Ground-state bootstrap of a double well coupled to two harmonic modes

On the whole of ℝ³, with ħ = 1, H = ½(p_x² + p_y² + p_z²) + V and
  V = 0.25(x² − 1)² + 3(y − x)² + z² + 0.25x²z².
Bound the ground energy E₀ on both sides.

Bounds, including derived ones, are rounded outwards (lower ones down, upper ones up). Widths, growth factors and percentages come from the printed numbers, and keep two significant digits.

Expanded, V = 0.25x⁴ + 0.25x²z² + 2.5x² − 6xy + 3y² + z² + 0.25. The ground state is invariant under z → −z and (x, y) → (−x, −y). The partial derivatives of V are
  V_x = x³ + 0.5xz² + 5x − 6y
  V_y = −6x + 6y
  V_z = 0.5x²z + 2z
Stationarity, ⟨[H, O]⟩ = 0, gives
  O = xp_x: ⟨p_x²⟩ = ⟨x⁴⟩ + 0.5⟨x²z²⟩ + 5⟨x²⟩ − 6⟨xy⟩
  O = yp_y: ⟨p_y²⟩ = −6⟨xy⟩ + 6⟨y²⟩
  O = zp_z: ⟨p_z²⟩ = 0.5⟨x²z²⟩ + 2⟨z²⟩
  O = xp_y − yp_x: −⟨x³y⟩ − 0.5⟨xyz²⟩ − 6⟨x²⟩ + ⟨xy⟩ + 6⟨y²⟩ = 0
So E₀ = ⟨ε⟩, with ε = 0.75x⁴ + 0.75x²z² + 5x² − 12xy + 6y² + 2z² + 0.25.

Every state has ⟨O†O⟩ ≥ 0, and the ground state also has ⟨O†[H, O]⟩ ≥ 0, as O cannot lower its energy. For O = ∂_x + W, with a polynomial W, these are ⟨P⟩ ≥ 0 and ⟨N⟩ ≥ 0, where
  P = xV_x + W² − W_x, N = ½V_xx − 2WV_x + 0.5|∇W|², and likewise in the other variables.

From below:
  O = ∂_x + 1.9x − 1.6y: P₁ = x⁴ + 0.5x²z² + 8.61x² − 12.08xy + 2.56y² − 1.9
  O = ∂_y − 1.6x + 1.8y: P₂ = 2.56x² − 11.76xy + 9.24y² − 1.8
  O = ∂_z + 1.4z: P₃ = 0.5x²z² + 3.96z² − 1.4
  ε − 0.5P₁ − 0.5P₂ − 0.5P₃ = 0.25x⁴ + 0.25x²z² − 0.585x² − 0.08xy + 0.1y² + 0.02z² + 2.8
This equals 2.43 + 0.02z² + 0.25x²z² + Σ vᵀGv, where the positive pivots of G's Gaussian elimination show that it is a sum of squares:
  v = (x², 1), G = [0.25, −0.3025; −0.3025, 0.37], pivots ≈ 0.25, 0.0040
  v = (y, x), G = [0.1, −0.04; −0.04, 0.02], pivots ≈ 0.10, 0.0040
Hence E₀ ≥ 2.43.

Give weight 1 to x and z and weight 2 to y and each momentum. Both conditions, for all O up to a total weight, and stationarity, for products of two such O, form a semidefinite program in the moments. Its least and greatest ⟨H⟩ bound E₀, and its duals are checked exactly. The width between the bounds is relative to the zero-point energy, E₀ − min V ≈ 2.79.

constraints | free moments | lower | upper | width | seconds
⟨V⟩ with position moments only | 7 | 0 | none | — | 0.08
weight 2, without ⟨O†[H, O]⟩ ≥ 0 | 7 | 2.50 | none | — | 0.09
weight 2 (10 operators) | 7 | 2.50 | 3.01 | 0.18 | 0.1
weight 3 (22 operators) | 21 | 2.7834 | 2.847 | 0.023 | 0.3
weight 4 (49 operators) | 39 | 2.792716 | 2.7942 | 5.3×10⁻⁴ | 0.8
weight 5 (91 operators) | 84 | 2.79278443 | 2.792798 | 4.9×10⁻⁶ | 6
weight 6 (168 operators) | 134 | 2.79278543 | 2.79278544 | 3.6×10⁻⁹ | 28

Trial states give E₀ ≤ 3.34 (Hartree product) and E₀ ≤ 2.79278544 (24 oscillator states a variable). The bootstrap's upper bound passes the first at weight 2.

With constraints left out at weight 4, each bound's distance from the opposite end of the best interval, [2.79278543, 2.79278544], grows by the factor in brackets:

restriction | lower | upper
momenta appear in no product | 2.775 (×260) | 2.94 (×100)
no O above weight 2 mixes three variables | 2.792713 (×1.0) | 2.7942 (×1.0)
⟨O†O⟩ only without momenta | 1.98 (×12000) | 2.857 (×45)
⟨O†[H, O]⟩ ≥ 0 only to weight 3, stationarity kept | 2.7834 (×140) | 2.847 (×38)
no O of weight 4 acts on y | 2.7916 (×17) | 2.803 (×7.2)

The same constraints bound other means. The further columns are uncertified.

mean of | certified at weight 4 | a loose optimum at weight 2, without ⟨O†[H, O]⟩ ≥ 0 | Hartree product state
x² | [0.5541, 0.5578] | 1.11 | 0.45
y² | [0.5920, 0.5958] | 1.13 | 0.46
z² | [0.33256, 0.33272] | 0.35 | 0.34
xy | [0.4301, 0.4338] | 0.98 | 0.25
y²z² | [0.1899, 0.1912] | not fixed | 0.15
x²z² | [0.1749, 0.1762] | 0 within 10⁻⁴ | 0.15
x⁴ | [0.7805, 0.7855] | 1.24 | 0.47
p_x² | [1.0578, 1.0595] | 0.94 | 1.27

The covariance of x and y is in [0.4301, 0.4338], so they are correlated. A Gaussian with variances 0.2, 0.2 and 0.34, centred at (−0.49, −0.49, 0), gives E₀ ≤ 3.342, above the best upper bound by 20% of the zero-point energy. The harmonic approximation min V + ½Σω, with min V ≈ 0 and ω ≈ 0.96, 1.58, 3.62, gives 3.08, which is provably too high.